Effective mass along ∇y from the ground state's density, in a rectangular lattice with plane group p2mm

In the infinite continuum, H = −∇² + (∇²√ρ)/√ρ has ground state √ρ, where

ρ = 1 + 0.25 C₁ − 0.35 C₂
C₁ = cos y
C₂ = cos x cos 2y

The coordinates are the phases of the reciprocal basis vectors, in which ∇² = ∂x² + 0.75∂y². For small k along ∇y the lowest band is φ|k|². Bound φ = m/m*, which is also a mean-field condensate's superfluid fraction at this density.

Bounds are rounded outwards (lower ones down, upper ones up). Percentages come from the printed numbers.

For periodic u, the state √ρ exp(iκ(y + u)) has energy κ²J, where J = ⟨ρ|∇(y + u)|²⟩ is a mean over the cell. The best u is exact to order κ², so φ = min J/0.75. Term by term, 0.4 ≤ ρ ≤ 1.6, so φ ≥ 0.4. By Cauchy–Schwarz, any conserved current also gives a lower bound. A uniform one gives φ ≥ 1/⟨1/ρ⟩ ≥ 0.93, and straight streamlines (Leggett) the mean of each line's harmonic mean, φ ≥ 0.93. At fixed y, ρ averages to 1 + 0.25 cos y, so the best u(y) gives the harmonic mean of that, φ ≤ 0.969.

Any u has a residual r = ∇·ρ∇(y + u), and correcting it would lower J by exactly ⟨r (−∇·ρ∇)⁻¹ r⟩. Replacing ρ there by its extremes puts the minimum between J − R/0.4 and J − R/1.6, where R = ⟨r (−∇²)⁻¹ r⟩. These seven waves are needed, with −∇²f = tf:

wave | t | mean square
f₁ = sin y | 0.75 | 1/2
f₂ = cos x sin 2y | 4 | 1/4
f₃ = cos x sin y | 1.75 | 1/4
f₄ = sin 2y | 3 | 1/2
f₅ = cos x sin 3y | 7.75 | 1/4
f₆ = sin 4y | 12 | 1/2
f₇ = cos 2x sin 4y | 16 | 1/4

∇y·∇C₁ = −0.75 f₁ and ∇y·∇C₂ = −1.5 f₂. So u = 0 has r = −0.1875 f₁ + 0.525 f₂ and R = 0.1875²×(1/2)/0.75 + 0.525²×(1/4)/4 ≈ 0.04066, giving 0.864 ≤ φ ≤ 0.967, which gains nothing from below. Next vary u in f₁ and f₂.

−∇·(C₁∇f₁) = (3/4) f₄
−∇·(C₂∇f₁) = (3/8) f₃ + (9/8) f₅
−∇·(C₁∇f₂) = (5/4) f₃ + (11/4) f₅
−∇·(C₂∇f₂) = (3/2) f₆ + 2 f₇

With coefficients c₁ and c₂, J = 0.75 + 0.1875 c₁ − 0.2625 c₂ + 0.375 c₁² + c₂². Near its minimum, u = −0.25 f₁ + 0.13 f₂ has J ≈ 0.70934 and
r = 0.005 f₂ − 0.0734375 f₃ + 0.046875 f₄ − 0.1878125 f₅ + 0.06825 f₆ + 0.091 f₇.
Then R ≈ 0.00260 (its largest parts being 44% from f₅, 30% from f₃ and 14% from f₄), so 0.9371 ≤ φ ≤ 0.9437. The best u has the symmetry of ∇y·∇ρ, and all such waves up to a cutoff give:

symmetrized waves in u | J/0.75 ≤ | φ ≥ | φ ≤ | width/(1 − φ) | time
4 with t ≤ 4 | 0.9443 | 0.9388 | 0.9429 | 7.0% | 0.8 ms
9 with t ≤ 9.75 | 0.9426 | 0.9409 | 0.9422 | 2.2% | 0.6 ms
20 with t ≤ 21 | 0.94182 | 0.94167 | 0.94178 | 0.19% | 0.7 ms
44 with t ≤ 48 | 0.9417454 | 0.9417423 | 0.9417446 | 0.0039% | 0.9 ms
97 with t ≤ 106.75 | 0.94174385 | 0.94174382 | 0.94174385 | 5.1×10⁻⁵% | 1 ms

So 1.06185986 ≤ m*/m ≤ 1.06185991. Second order in ρ − 1 gives 1 − 0.04066/0.75, which is provably too high, by about 6.9% of 1 − φ. Along ∇x, φ lies in [0.9919, 0.9920], so that direction is lighter.

Changing the modulation gives:

ρ | second order | certified φ
1 + 0.125 C₁ − 0.175 C₂ | 0.9864 | [0.9862, 0.9863]
1 − 0.35 C₂ | 0.9770 | [0.9765, 0.9766]
1 + 0.25 C₁ | 0.9688 | [0.9682, 0.9683]